He⁺ in a hard sphere with a trigonal field

In atomic units and without spin, H = ½p² − 2/r + 0.1(x³ − 3xy²) in the continuum ball r < 3, with ψ = 0 at its wall. Enclose E, the lowest level with L_z ≡ 0 mod 3, odd parity in y and odd parity in z. Levels are counted within that sector.

Bounds are rounded outwards (lower ones and floors down, upper ones up). Gaps come from the printed numbers.

Split off U = 0.1(x³ − 3xy²), which is at least −2.7 in the ball. The rest separates, and local energies bound its first levels:
level | orbital (m) | at least | with U = −2.7
1 | 5g (3) | 2.750 | 0.050
2 | 7i (3) | 5.237 | 2.537
3 | 6g (3) | 6.440 | 3.740
4 | 8k (6) | 6.667 | 3.967
5 | 9l (3) | 8.225 | 5.525

Try f = r⁴(3 − r)Y(4, 3), where Y(ℓ, m) are normalized spherical harmonics with Condon–Shortley signs, taken real and going as sin mφ.
  (x³ − 3xy²)Y(4, 3) = r³[−(4√143/143)Y(7, 6)], and ⟨r³⟩ = 3861/280.
With ⟨½p²⟩ = 13/3 and ⟨1/r⟩ = 13/30, E ≤ 13/3 − 13/15 ≤ 3.467, and the variance is 11.36. Temple's bound E ≥ ⟨H⟩ − variance/(ρ − ⟨H⟩) needs a floor ρ under level 2 but above ⟨H⟩, and 2.537 is too low.

To raise it, replace U by sU − 2.7(1 − s), so that every level rises with s. A floor ρ for one level then stays valid at larger s. There, each negative root of (H − ρ)v = μ(H − ρ)²v in a basis gives a floor ρ + 1/μ for one of the levels below (Lehmann). With 123 polynomials, and each s chosen beforehand from their Ritz values:
s | floor used | new floors, from level 1 | seconds, given the matrices
0.5 | 5.525 for level 5 | 1.391, 3.872, 5.040, 5.367 | 0.005
0.6 | 5.367 for level 4 | 1.657, 4.136, 5.293 | 0.005
1 | 5.293 for level 3 | 2.714, 5.180 | 0.005
With ρ = 5.180 as the floor for level 2, the single function f gives E ≥ 3.4667 − 11.36/1.713 ≥ −3.2. Four orthogonal functions, each normalized, do better:
function | row of H | row of H² | coefficient
r⁴(3 − r)Y(4, 3) | 3.46667, 2.08253, −0.49066, 0 | 23.3733, 52.2864, −6.7976, −3.8591 | 30
r⁴(3 − r)(r − 33/14)Y(4, 3) | 2.08253, 8.94949, −0.29772, −0.36086 | 52.2864, 186.6034, −8.7961, −14.2855 | −8
r⁷(3 − r)Y(7, 6) | −0.49066, −0.29772, 8.70833, 4.82158 | −6.7976, −8.7961, 140.3165, 274.4115 | 3
r⁷(3 − r)(r − 51/20)Y(7, 6) | 0, −0.36086, 4.82158, 18.77533 | −3.8591, −14.2855, 274.4115, 873.0812 | −1
That mixture has ⟨H⟩ ≈ 2681.57478/974 ≈ 2.75316, ⟨H²⟩ ≈ 7572.1991/974 ≈ 7.7743 and variance 0.194, so 2.673 ≤ E ≤ 2.754.

Lehmann's lower bound is Temple's for the best mixture. Here it and Ritz's upper bound use polynomials in r, x, y and z that vanish at the wall, and Δ ≈ 2.47 is the distance to level 2.
degree | functions | Lehmann from 5.180 | Ritz | gap/Δ | seconds, given the matrices
5 | 1 | −3.2 | 3.5 | 2.7 | 0.003
6 | 2 | 2.64 | 2.77 | 0.053 | 0.003
7 | 4 | 2.691 | 2.751 | 0.024 | 0.003
8 | 7 | 2.696 | 2.729 | 0.013 | 0.003
9 | 11 | 2.7109 | 2.7149 | 0.0016 | 0.003
11 | 23 | 2.71365 | 2.71419 | 2.2e-4 | 0.003
13 | 41 | 2.7140621 | 2.7140674 | 2.1e-6 | 0.005
15 | 67 | 2.71406592 | 2.71406650 | 2.3e-7 | 0.005
The first floor, 2.537, is below E itself.

The best function has ⟨x³ − 3xy²⟩ ≈ −0.728 (f has 0), and its largest weights are 0.9907 on Y(4, 3), 0.0091 on Y(7, 6), 8.1e-5 on Y(6, 3), 3.3e-5 on Y(10, 9) and 1.6e-6 on Y(8, 3) (uncertified).

Scaling the applied field:
factor | steps in s | level 2's floor before | after | lower | upper
0.1 | 1 | 4.967 | 5.236 | 2.74976 | 2.74977
0.3 | 1 | 4.427 | 5.232 | 2.74690 | 2.74691
0.7 | 3 | 3.347 | 5.209 | 2.73254 | 2.73255
1 | 3 | 2.537 | 5.180 | 2.71406 | 2.71407
1.3 | 4 | 1.727 | 5.140 | 2.68877 | 2.68878